Casimir bounds for Mn₁₀Fe₆ as a pair of 8-rings joined by one bond

Sites 1, 3, 7, 9, 11, 15 are Fe³⁺ (s = 5/2); sites 2, 4, 5, 6, 8, 10, 12, 13, 14, 16 are Mn²⁺ (s = 5/2). H = Σ J Sᵢ·Sⱼ over 17 bonds (model values, cm⁻¹):
J = 50 on 1–9
J = 20 on 1–2, 1–8, 2–3, 3–4, 6–7, 7–8, 9–10, 9–16, 10–11, 11–12, 14–15, 15–16
J = 6 on 4–5, 5–6, 12–13, 13–14
Bound E₀, the lowest of its 2.8×10¹² energies, by splitting H into solvable pieces.

Bounds, including those in the coupled state's steps, are rounded outwards (lower ones down, upper ones up). Gaps, the slack and its shares come from the printed numbers.

If H is a sum of pieces, E₀ is at least the sum of their lowest eigenvalues. S(A) sums the spins on the sites A, so S(A)² = Σ s(s+1) + 2Σ Sᵢ·Sⱼ. Two such spins of sizes a and b, coupled to c (written a ⊗ b → c), have S(A)·S(B) = [c(c+1) − a(a+1) − b(b+1)]/2. Images are under the 8 symmetries generated by (10 16)(11 15)(12 14), (2 8)(3 7)(4 6) and (1 9)(2 10)(3 11)(4 12)(5 13)(6 14)(7 15)(8 16).

Minimizing each bond, E₀ ≥ −12×20×(5/2)×(5/2 + 1) − 50×(5/2)×(5/2 + 1) − 4×6×(5/2)×(5/2 + 1) = −2747.5. That would need S₁·S(2,8,9) = −3×8.75 = −26.25, below its minimum −21.25.

A star is a site with some of its neighbours. A linear program shares the couplings among stars:
  15 S₁·S(2,8,9) ≥ −15×(5/2)×(15/2 + 1) = −318.75; likewise S₉·S(1,10,16)
  5 S₁·S(2,9) ≥ −5×(5/2)×(5 + 1) = −75; likewise S₁·S(8,9), S₉·S(1,10) and S₉·S(1,16)
  20 S₃·S(2,4) ≥ −20×(5/2)×(5 + 1) = −300; likewise S₇·S(6,8), S₁₁·S(10,12) and S₁₅·S(14,16)
  6 S₅·S(4,6) ≥ −6×(5/2)×(5 + 1) = −90; likewise S₁₃·S(12,14)
Pairs in several pieces get their full J: 15 + 5 = 20 on 1–2; 2×15 + 4×5 = 50 on 1–9 (and pairs equivalent by symmetry). So E₀ ≥ −2×318.75 − 4×75 − 4×300 − 2×90 = −2317.5.

Any state's mean energy bounds E₀ from above. A collinear state with 2, 4, 6, 8, 9, 11, 13, 15 down satisfies every bond and gives −312.5 − 12×125 − 4×37.5 = −1962.5. In a coupled state Sᵢ acts as gᵢS(A) (projection theorem), with g = 1 at first. Joining A to B adds the energy K times the product S(A)·S(B), where K = Σ J gᵢgⱼ over the bonds between them:
  Align S(2,4) to 5: g = 1/2.
  Align S(5,7) to 5: g = 1/2.
  Align S(8,13) to 5: g = 1/2.
  Align S(10,12) to 5: g = 1/2.
  Align S(14,16) to 5: g = 1/2.
  S(14,16) with S₁₅, 5 ⊗ 5/2 → 5/2: product (8.75 − 30 − 8.75)/2 = −15, K = 2×20×(1/2) = 20, energy −300; g scales by (30 − 15)/8.75 = 12/7 and −5/7.
  S(10,12) with S₁₁, 5 ⊗ 5/2 → 5/2: product (8.75 − 30 − 8.75)/2 = −15, K = 2×20×(1/2) = 20, energy −300; g scales by (30 − 15)/8.75 = 12/7 and −5/7.
  S₁ with S(10,11,12), 5/2 ⊗ 5/2 → 5: product (30 − 8.75 − 8.75)/2 = 6.25, K = 0, energy 0; g scales by 1/2 and 1/2.
  S(1,10,11,12) with S(14,15,16), 5 ⊗ 5/2 → 15/2: product (63.75 − 30 − 8.75)/2 = 12.5, K = 0, energy 0; g scales by (30 + 12.5)/63.75 = 2/3 and 1/3.
  S(2,4) with S₃, 5 ⊗ 5/2 → 5/2: product (8.75 − 30 − 8.75)/2 = −15, K = 2×20×(1/2) = 20, energy −300; g scales by (30 − 15)/8.75 = 12/7 and −5/7.
  S(1,10,11,12,14,15,16) with S₉, 15/2 ⊗ 5/2 → 5: product (30 − 63.75 − 8.75)/2 = −21.25, K = 50×(1/3) + 2×20×(2/7) = 590/21, energy −25075/42; g scales by (63.75 − 21.25)/30 = 17/12 and −5/12.
  S(5,7) with S₆, 5 ⊗ 5/2 → 5/2: product (8.75 − 30 − 8.75)/2 = −15, K = 6×(1/2) + 20×(1/2) = 13, energy −195; g scales by (30 − 15)/8.75 = 12/7 and −5/7.
  S(1,9,10,11,12,14,15,16) with S(5,6,7), 5 ⊗ 5/2 → 15/2: product (63.75 − 30 − 8.75)/2 = 12.5, K = 0, energy 0; g scales by (30 + 12.5)/63.75 = 2/3 and 1/3.
  S(2,3,4) with S(8,13), 5/2 ⊗ 5 → 15/2: product (63.75 − 8.75 − 30)/2 = 12.5, K = 0, energy 0; g scales by (8.75 + 12.5)/63.75 = 1/3 and 2/3.
  S(1,5,6,7,9,10,11,12,14,15,16) with S(2,3,4,8,13), 15/2 ⊗ 15/2 → 0: product (0 − 63.75 − 63.75)/2 = −63.75, K = 20×(2/7)×(17/54) + 20×(17/54)×(1/3) + 6×(2/7)×(2/7) + 20×(2/7)×(1/3) + 2×6×(17/63)×(1/3) > 7.371, energy < −469.9.
So E₀ ≤ −3×300 − 25075/42 − 195 − 469.9 < −2161.9, with S = 0.

method | certified E₀ | relative gap to −2235.1
17 bonds | ≥ −2747.5 | 23%
+ 22 stars | ≥ −2317.5 | 3.7%
+ mixtures of S(A)², S(B)², S(A)·S(B) on pairs, ≤ 6 connected sites, stars or bicliques (0.4 s) | ≥ −2317.5 | 3.7%
SDP, ⟨O†O⟩ ≥ 0 for O linear in the spins (31 moments, <0.1 s) | ≥ −2747.6 | 23%
SDP, O quadratic (1283 moments, 3 s) | ≥ −2240.3 | 0.23%
collinear | ≤ −1962.5 | 12%
coupled | ≤ −2161.9 | 3.3%
matrix-product state (80 multiplets kept, S = 0, 5 s) | ≤ −2235.1 | 0

Uncertified ⟨Sᵢ·Sⱼ⟩, averaged over images, in the matrix-product state (coupled state in brackets): −6.56 (−6.14) on 1–2, −7.33 (−7.08) on 1–9, −7.21 (−7.14) on 2–3, −7.51 (−7.50) on 3–4, −6.94 (−6.04) on 4–5. The last split's slack, −2235.1 + 2317.5 = 82.4, divides among its pieces by how far their means in that state (from unrounded correlations) exceed their minima:
piece | mean | minimum | share with images
15 S₁·S(2,8,9) | −306.7 | −318.75 | 29%
5 S₁·S(2,9) | −69.4 | −75 | 27%
20 S₃·S(2,4) | −294.4 | −300 | 27%
6 S₅·S(4,6) | −83.2 | −90 | 17%